A moment bootstrap for the pair-hopping model on the Lieb lattice at n = 1

Spin-½ electrons move on an infinite two-dimensional lattice with sites A, B and C in each cell. Each cell's bonds, with the far end's cell offset in brackets, are A–B, A–C, B–A(1,0), C–A(0,1). Coordination numbers are 4 for A, and 2 for B and C.

  H = Σ_bonds [−t T_ij − W P_ij],

with T_ij = Σ_σ (c†_iσ c_jσ + h.c.), q_i = n_i − 1 and P_ij = c†_i↑ c†_i↓ c_j↓ c_j↑ + h.c. Here t = 1 and W = −2. There is n = 1 electron per site, and e is the ground-state energy per site. Which families of operators raise the lower bound on e most?

Bounds on e are rounded outwards (lower ones down, upper ones up). Gaps and percentages come from the rounded bounds.

For any operators O_a, the matrix ⟨O_a† O_b⟩ is positive semidefinite. The expectation values (moments) of a ground state averaged over the symmetries of H, particle–hole included, obey this. So the least energy of all symmetric moments that do, and that have the given density, is a lower bound, which a sum of squares certifies. Sites are named by position, so B10 is site B of cell (1,0). The equations of motion
  [c↑(A11), H] = −[c↑(B01) + c↑(C10) + c↑(B11) + c↑(C11)] + 2 c†↓(A11) [c↓(B01) c↑(B01) + c↓(C10) c↑(C10) + c↓(B11) c↑(B11) + c↓(C11) c↑(C11)],
  [c↑(B00), H] = −[c↑(A00) + c↑(A10)] + 2 c†↓(B00) [c↓(A00) c↑(A00) + c↓(A10) c↑(A10)]
suggest which O to try.

Positive density matrices on single bonds, kept throughout, give e ≥ −2.6667. At that optimum the amplitudes g = ⟨c†_i↑ c_j↑⟩ around site A have Σg² = 4 × 0.000² ≈ 0.000, within Pauli's limit ⟨n↑⟩(1 − ⟨n↑⟩) = 0.500 × 0.500 ≈ 0.250. Operators are taken from windows: those of radius 0 to 3, counted in bonds, around the sites B01 C10 A11 B11 hold 4, 8, 18 and 28 sites. Taking as O every c_i and c†_i in the largest window gains nothing at this precision. That optimum has Σg² = 4 × 0.000² ≈ 0.000. The site is empty, spin up, spin down or doubly occupied with probabilities 0.500, 0, 0 and 0.500, for which Cauchy–Schwarz allows 0(√0.500 + √0.500)² ≈ 0.000. Adding b_iσ = (2n_i,−σ − 1)c_iσ gains nothing at this precision.

Upper bounds come from trial states. Uncorrelated sites, filled at random, have energy 0. A Hartree–Fock state with no appreciable local spins and about equal densities on equivalent sites gives e ≤ −0.9807. Separate strips holding 15/16 of the bonds, in matrix-product states of bond dimension 120, give e ≤ −1.4480. A gap is the distance from a lower bound to −1.4480, relative to the energy 1.4480 gained over the uncorrelated sites.

Each round now tries every remaining family and keeps the best. One-site operators fill the window of radius 3, and the others that of radius 2, which has 17 bonds. Here a pair i, j is a bond; l is two bonds from i; S is the spin. Adjoints and all spin components are included. The 4-site ρ is the density matrix of the sites B01 C10 A11 B11. A ground state also has ⟨[H, O]⟩ = 0, which is tried for number-conserving O of low degree whose equation needs no new moments. Trials above a size limit were skipped. Each entry is the rise of the rounded lower bound, in percent of the distance 1.2187 from −2.6667 to the upper bound, and 0 stands for anything under 0.05.
family | new moments at first | round 1 | round 2 | round 3 | round 4 | round 5 | round 6
{n_i, n_i², S_i, c†_i c_j} | 207 | 0 | 2.3 | 1.0 | 0.7 | 0.3 | 0.1
{c_i c_i, c_i c_j} | 73 | 0 | 0 | 0 | 0 | 0 | 0
q_i c_j | 103 | 0 | 3.6 | 3.8 | kept | kept | kept
S_i c_j | 130 | 0 | 0 | 0.6 | 0.8 | 0.7 | kept
c†_i c_j c_j | 103 | 0 | 4.1 | kept | kept | kept | kept
q_i q_j | 25 | 0 | 1.9 | 0.2 | 0 | 0 | 0
S_i b_j | 130 | 0 | 0 | 0.4 | 1.3 | 0.6 | not tried
c†_i c_l | 251 | 0 | 0 | 0 | 0 | 0 | 0
q_i c_l | 188 | 0 | 0 | 1.4 | 1.3 | kept | kept
4-site ρ | 244 | 72.9 | kept | kept | kept | kept | kept
⟨[H, O]⟩ = 0 | 0 | no equations | no equations | 0 | 0 | 0 | 0.6
Once 4-site ρ is in, the gain from c†_i c_j c_j grows from 0% to 4.1%. Once 4-site ρ is in, the gain from q_i c_j grows from 0% to 3.6%. Most of what q_i q_j offered in round 2 is also supplied by c†_i c_j c_j.

In the ladder each row adds to those above it. The last columns are some uncertified means at one optimum. Sums and limits use their unrounded values.
added | moments | largest matrix | seconds for this solve alone | lower bound | gap | T_ij | P_ij | S_i·S_j | Σg² | its Cauchy–Schwarz limit
bonds only | 8 | 4 | <0.1 | −2.6667 | 84% | 0.000 | −1.000 | 0.000 | 0.000 | 0.000
c_i | 17 | 28 | <0.1 | −2.6667 | 84% | 0.000 | −1.000 | 0.000 | 0.000 | 0.000
b_i | 48 | 56 | <0.1 | −2.6667 | 84% | 0.000 | −1.000 | 0.000 | 0.000 | 0.000
4-site ρ | 292 | 56 | 0.2 | −1.7778 | 23% | 0.000 | −0.667 | 0.000 | 0.000 | 0.000
c†_i c_j c_j | 387 | 90 | 0.4 | −1.7284 | 19% | 0.128 | −0.584 | −0.011 | 0.004 | 0.043
q_i c_j | 536 | 124 | 0.6 | −1.6821 | 16% | 0.203 | −0.529 | −0.019 | 0.010 | 0.074
q_i c_l | 911 | 184 | 2 | −1.6664 | 15% | 0.173 | −0.539 | −0.017 | 0.007 | 0.066
S_i c_j | 1235 | 218 | 4 | −1.6583 | 15% | 0.133 | −0.556 | −0.009 | 0.004 | 0.052
⟨[H, O]⟩ = 0 | 1235 | 218 | 4 | −1.6511 | 14% | 0.119 | −0.559 | −0.006 | 0.004 | 0.041
all the others at once | 2320 | 252 | 17 | −1.6463 | 14% | 0.075 | −0.580 | −0.004 | 0.001 | 0.024

From the bound −1.6511 after round 6, leaving out c†_i c_j c_j costs 0.0739; q_i c_j costs 0.0516; 4-site ρ costs 0.0275; q_i c_l costs 0.0200; c_i costs 0.0188; S_i c_j costs 0.0148; b_i costs 0.0130; ⟨[H, O]⟩ = 0 costs 0.0072.

The gap 0.1983 of the best bound splits among the terms of H by the difference of their uncertified means:
term | coefficient per site | mean in the bound | in the best trial state | part of the gap
T_ij | −4/3 | 0.0754 | 0.0237 | 0.069
P_ij | 8/3 | −0.5796 | −0.5312 | 0.129

Result: −1.6463 ≤ e ≤ −1.4480, a gap of 14%. The best mean-field energy found, −0.9807, is too high by 0.4673 to 0.6656.